Stark shift of formamidine at 40 kV/cm

Treat formamidine (SMILES N=CN) as a rigid rotor with principal axes a, b and c, ignoring nuclear spin and any torsion or inversion (whose tunnelling can average away a component of a real dipole). Its calculated dipole (B3LYP/def2-SVPD) is 2.03 D along the a axis, 1.71 D along the b axis and 0.62 D along the c axis. With no angular momentum about the field, a state is a function of the field's direction n = (x, y, z) in the frame (a, b, c). In GHz, with its rounded rotational constants, a coupling of 0.5034 per D·kV/cm and L = −i n×∇ on the unit sphere,

H = 67.3 L_x² + 10.7 L_y² + 9.28 L_z² − 40.9x − 34.4y − 12.5z.

Bound its lowest eigenvalue E, and how well 40 kV/cm orients the dipole. All claims are about this model, not about experiment.

Bounds, including derived ones and any figure marked "at least", are rounded outwards (lower ones down, upper ones up), and the field term's minimum is rounded down. Gaps and percentages come from the printed bounds.

The field term alone gives E ≥ −54.8856. To use the kinetic energy, take Barta's bound E ≥ min Hψ/ψ with ψ = exp(k·n). The linear part of this local energy is (19.98k_x − 40.9)x + (76.58k_y − 34.4)y + (78k_z − 12.5)z, and the rest is −67.3(n×k)_x² − 10.7(n×k)_y² − 9.28(n×k)_z². Cancelling the linear part, with k ≈ (2.05, 0.449, 0.16), proves E ≥ −59.7, worse than before. The better choice k = (0.96, 0.33, 0.12) has

Hψ/ψ ≈ −21.719x − 9.129y − 3.14z − 1.165x² + 5.88xy + 2.465xz − 9.522y² + 5.33yz − 17.19z².

Add 18.09(x² + y² + z² − 1), which is zero, and complete the squares:

16.93(x + 0.1737y + 0.07283z − 0.6416)² + 8.058(y + 0.3042z − 0.3324)² + 0.06462(z + 0.5489)² − 25.967.

Done in exact fractions, this gives E ≥ −25.97.

From above, k = (1.27, 0.39, 0.14) has |⟨n⟩| = coth 2|k| − 1/(2|k|) = 0.635321, with |k| = 1.33589, and energy (0.635321/1.33589)(9.99·1.27² + 38.29·0.39² + 39·0.14² − 40.9·1.27 − 34.4·0.39 − 12.5·0.14). Hence E ≤ −21.11.

For a convergent ladder, keep the spherical harmonics up to J, and within the rest replace the field term by its minimum, about −54.8856. That lowers H and leaves only shell J + 1 coupled; higher shells lie above 9.28(J + 2)(J + 3) − 54.8856. At J = 0 the coupled levels solve E = −40.9²/[3(−34.91 − E)] − 34.4²/[3(21.69 − E)] − 12.5²/[3(23.11 − E)], and the bound is the least of all these.

J | lower | Ritz (upper) | gap/|E| | time
0 | −49 | 0 | 230% | 5 ms
1 | −24.7 | −18.9 | 27% | 4 ms
2 | −21.35 | −21.21 | 0.66% | 5 ms
3 | −21.3062 | −21.3044 | 0.0084% | 6 ms
4 | −21.305800 | −21.305790 | 4.7×10⁻⁵% | 6 ms
5 | −21.305799 | −21.305798 | 4.7×10⁻⁶% | 8 ms

So the exponentials miss E by 22% from below and 0.92% from above, and the ladder passes them at J = 1 and J = 2. Second-order perturbation theory, −(40.9²/19.98 + 34.4²/76.58 + 12.5²/78)/3 = −33.7, is too low by at least 12. Harmonic libration about the field, with quanta 32.19 and 62.67, gives half their sum less 54.8856, or −7.46, too high by at least 13. Taken alone, the dipole along a gives [−17.636, −17.635], the dipole along b gives [−4.9643, −4.9642] and the dipole along c gives [−0.66443, −0.66442]; their sum is too low by at least 1.9.

E is concave in the field, and its slope against the relative field is −√(40.9² + 34.4² + 12.5²)⟨cos⟩, for the angle between dipole and field. At 39.6 and 40.4 kV/cm it is at least −20.9856 and −21.6271, against at most −21.3057 midway. So (−20.9856 + 21.3057)/0.01 ≤ √(40.9² + 34.4² + 12.5²)⟨cos⟩ ≤ (−21.3057 + 21.6271)/0.01, and for formamidine ⟨cos⟩ lies in [0.5832, 0.5856]. The last Ritz state has ⟨n⟩ = (0.605, 0.188, 0.067), uncertified, for a dipole along (0.745, 0.627, 0.228). The next eigenvalue of this H, 19.98 above E without a field, lies in [20.50827, 20.50828] by the last row's matrices, which is 41.8140 to 41.8141 above it.

Gaps and ratios use the printed bounds unless stated. Intermediate decimals and uncertified values are each rounded from full precision, but the libration estimate uses the printed ones. The comparisons with E use the table's best bounds, which are tighter than the worked exponentials'.